Order of two Bloch levels at Z in a tetragonal lattice with space group P422

A particle in the infinite continuum has H = −∇² + V, with

V = −0.6 C₁ − 0.6 C₂ − 0.4 C₃
C₁ = cos x + cos y
C₂ = cos 2x cos z + cos 2y cos z
C₃ = sin 2x sin y sin z − sin x sin 2y sin z

The coordinates are the phases bᵢ·r of the cell's reciprocal basis, so ∇² = ∂x² + ∂y² + 1.5∂z², with energies in units of ħ²b₁²/2m. Reciprocal vectors G = (h, j, l) have integer entries, and |G|² = h² + j² + 1.5l².

At Bloch vector k = (0, 0, 1/2), sector A is odd under (x, y, z) → (−x, y, −z) and (−y, −x, −z). Sector B is even under (−x, y, −z) and (−y, x, z). Bound their lowest levels, E_A and E_B, and Δ = E_B − E_A.

Bounds are rounded outwards (lower ones down, upper ones up), and each term in a sum's upper bound is rounded up. Percentages, and bounds on Δ for this V, come from the printed numbers.

Term by term V ≥ −(0.6×2 + 0.6×2 + 0.4×2) = −3.2, and subdividing the cell proves V ≥ v = −2.41.

Sector A has symmetrized waves of kinetic energy 0.375, 1.375, 2.375, …, of which six are needed.

function | kinetic energy t | mean square
f₁ = sin(z/2) | 0.375 | 1/2
f₂ = cos x sin(z/2) + cos y sin(z/2) | 1.375 | 1/2
f₃ = cos 2x sin(z/2) + cos 2y sin(z/2) | 4.375 | 1/2
f₄ = sin 2x sin y cos(z/2) − sin x sin 2y cos(z/2) | 5.375 | 1/4
f₅ = cos 2x sin(3z/2) + cos 2y sin(3z/2) | 7.375 | 1/2
f₆ = sin 2x sin y cos(3z/2) − sin x sin 2y cos(3z/2) | 8.375 | 1/4

C₁f₁ = f₂
C₂f₁ = −(1/2) f₃ + (1/2) f₅
C₃f₁ = (1/2) f₄ − (1/2) f₆
Vf₁ = −0.6 f₂ + 0.3 f₃ − 0.2 f₄ − 0.3 f₅ + 0.2 f₆

So f₁ has energy θ = 0.375, and squared couplings (after normalization) w₂ = 0.6² = 0.36, w₃ = 0.3² = 0.09, w₄ = 0.2²/2 = 0.02, w₅ = 0.3² = 0.09 and w₆ = 0.2²/2 = 0.02. Orthogonal to f₁, H ≥ t + v ≥ 1.375 − 2.41 = −1.035. By the Schur complement, any E below −1.035 with Σ w/(t + v − E) ≤ θ − E is a lower bound. At E = −1.27 the sum is 0.36/0.235 + 0.09/3.235 + 0.02/4.235 + 0.09/6.235 + 0.02/7.235 ≤ 1.532 + 0.028 + 0.005 + 0.015 + 0.003 = 1.583, and θ − E = 1.645, so E_A ≥ −1.27. Temple's inequality gives nothing from f₁, since −1.035, the bound on the sector's second level, doesn't exceed θ. V averages 0.15 in f₂, so f₁ + u f₂ has energy (0.375 − 1.2 u + 1.525 u²)/(1 + u²), and u = 0.43 gives E_A ≤ 0.12.

Sector B starts at t = 0.375, 1.375, 2.375, …, of which six are needed.

function | t | mean square
g₁ = cos(z/2) | 0.375 | 1/2
g₂ = cos x cos(z/2) + cos y cos(z/2) | 1.375 | 1/2
g₃ = cos 2x cos(z/2) + cos 2y cos(z/2) | 4.375 | 1/2
g₄ = sin 2x sin y sin(z/2) − sin x sin 2y sin(z/2) | 5.375 | 1/4
g₅ = cos 2x cos(3z/2) + cos 2y cos(3z/2) | 7.375 | 1/2
g₆ = sin 2x sin y sin(3z/2) − sin x sin 2y sin(3z/2) | 8.375 | 1/4

C₁g₁ = g₂
C₂g₁ = (1/2) g₃ + (1/2) g₅
C₃g₁ = (1/2) g₄ + (1/2) g₆
Vg₁ = −0.6 g₂ − 0.3 g₃ − 0.2 g₄ − 0.3 g₅ − 0.2 g₆

Here θ = 0.375, and w₂ = 0.6² = 0.36, w₃ = 0.3² = 0.09, w₄ = 0.2²/2 = 0.02, w₅ = 0.3² = 0.09 and w₆ = 0.2²/2 = 0.02. E must stay below 1.375 − 2.41 = −1.035. At E = −1.27 the sum is 0.36/0.235 + 0.09/3.235 + 0.02/4.235 + 0.09/6.235 + 0.02/7.235 ≤ 1.532 + 0.028 + 0.005 + 0.015 + 0.003 = 1.583, and θ − E = 1.645, so E_B ≥ −1.27. Temple fails, as −1.035 ≤ θ. V averages −0.15 in g₂, so g₁ + u g₂ has energy (0.375 − 1.2 u + 1.225 u²)/(1 + u²), and u = 0.52 gives E_B ≤ 0.07.

So far −1.39 ≤ Δ ≤ 1.34, which leaves the order open. Now let P project on a sector's n functions of least kinetic energy, listed above or not. Ritz's upper bound ignores the rest. Schur's lower bound keeps the couplings to them, but lowers V to −2.41 among them. Aronszajn's lowers W = V + 2.41 ≥ 0 to WP(PWP)⁻¹PW, and also bounds the second level, which Temple's inequality needs.

sector | n | Ritz (upper) | Schur | Aronszajn | Temple | (upper − best lower)/splitting | time
A | 1 | 0.38 | −1.27 | −1.13 | no bound | 1329% | 4 ms
A | 3 | 0.096 | 0.056 | 0.057 | −0.076 | 34% | 4 ms
A | 9 | 0.087 | 0.065 | 0.065 | 0.003 | 19% | 5 ms
A | 20 | 0.07186 | 0.07108 | 0.07109 | 0.06606 | 0.68% | 6 ms
A | 46 | 0.0712270 | 0.0712210 | 0.0712211 | 0.0711328 | 0.0052% | 11 ms
A | 104 | 0.07122163 | 0.07122162 | 0.07122162 | 0.07122147 | 8.8×10⁻⁶% | 27 ms
B | 1 | 0.38 | −1.27 | −1.13 | no bound | 1329% | 4 ms
B | 3 | 0.03 | −0.10 | −0.09 | −0.32 | 106% | 4 ms
B | 9 | −0.026 | −0.048 | −0.048 | −0.128 | 19% | 4 ms
B | 20 | −0.0414 | −0.0427 | −0.0426 | −0.0515 | 1.1% | 5 ms
B | 46 | −0.0424316 | −0.0424374 | −0.0424374 | −0.0425393 | 0.0051% | 10 ms
B | 104 | −0.04243688 | −0.04243689 | −0.04243689 | −0.04243710 | 8.8×10⁻⁶% | 27 ms

Hence −0.11365852 ≤ Δ ≤ −0.11365850, and B is lower. Among all the levels at this k (uncertified), E_A is band 2 and E_B is band 1.

First-order perturbation theory gives Δ = 0, missing the splitting. Second order gives 0.375 − 0.36/1 − 0.09/4 − 0.02/5 − 0.09/7 − 0.02/8 ≈ −0.027 for A, which is provably too low, by about 86% of |Δ|. For B it gives 0.375 − 0.36/1 − 0.09/4 − 0.02/5 − 0.09/7 − 0.02/8 ≈ −0.027, which is provably too high, by about 14% of |Δ|.

By Hellmann–Feynman, ⟨C⟩ is a level's slope in that term's amplitude. Every term has mean 0 in f₁ and g₁. The means in the converged states are uncertified, and the last column is proved.

term | mean in state A | in state B | Δ without the term
C₁ | 0.81 | 1.08 | [0.000685, 0.000686]
C₂ | 0.04 | 0.23 | [−0.000001, 0.000001]
C₃ | 0.02 | 0.02 | [−0.116, −0.115]

Removing C₁ reverses the order.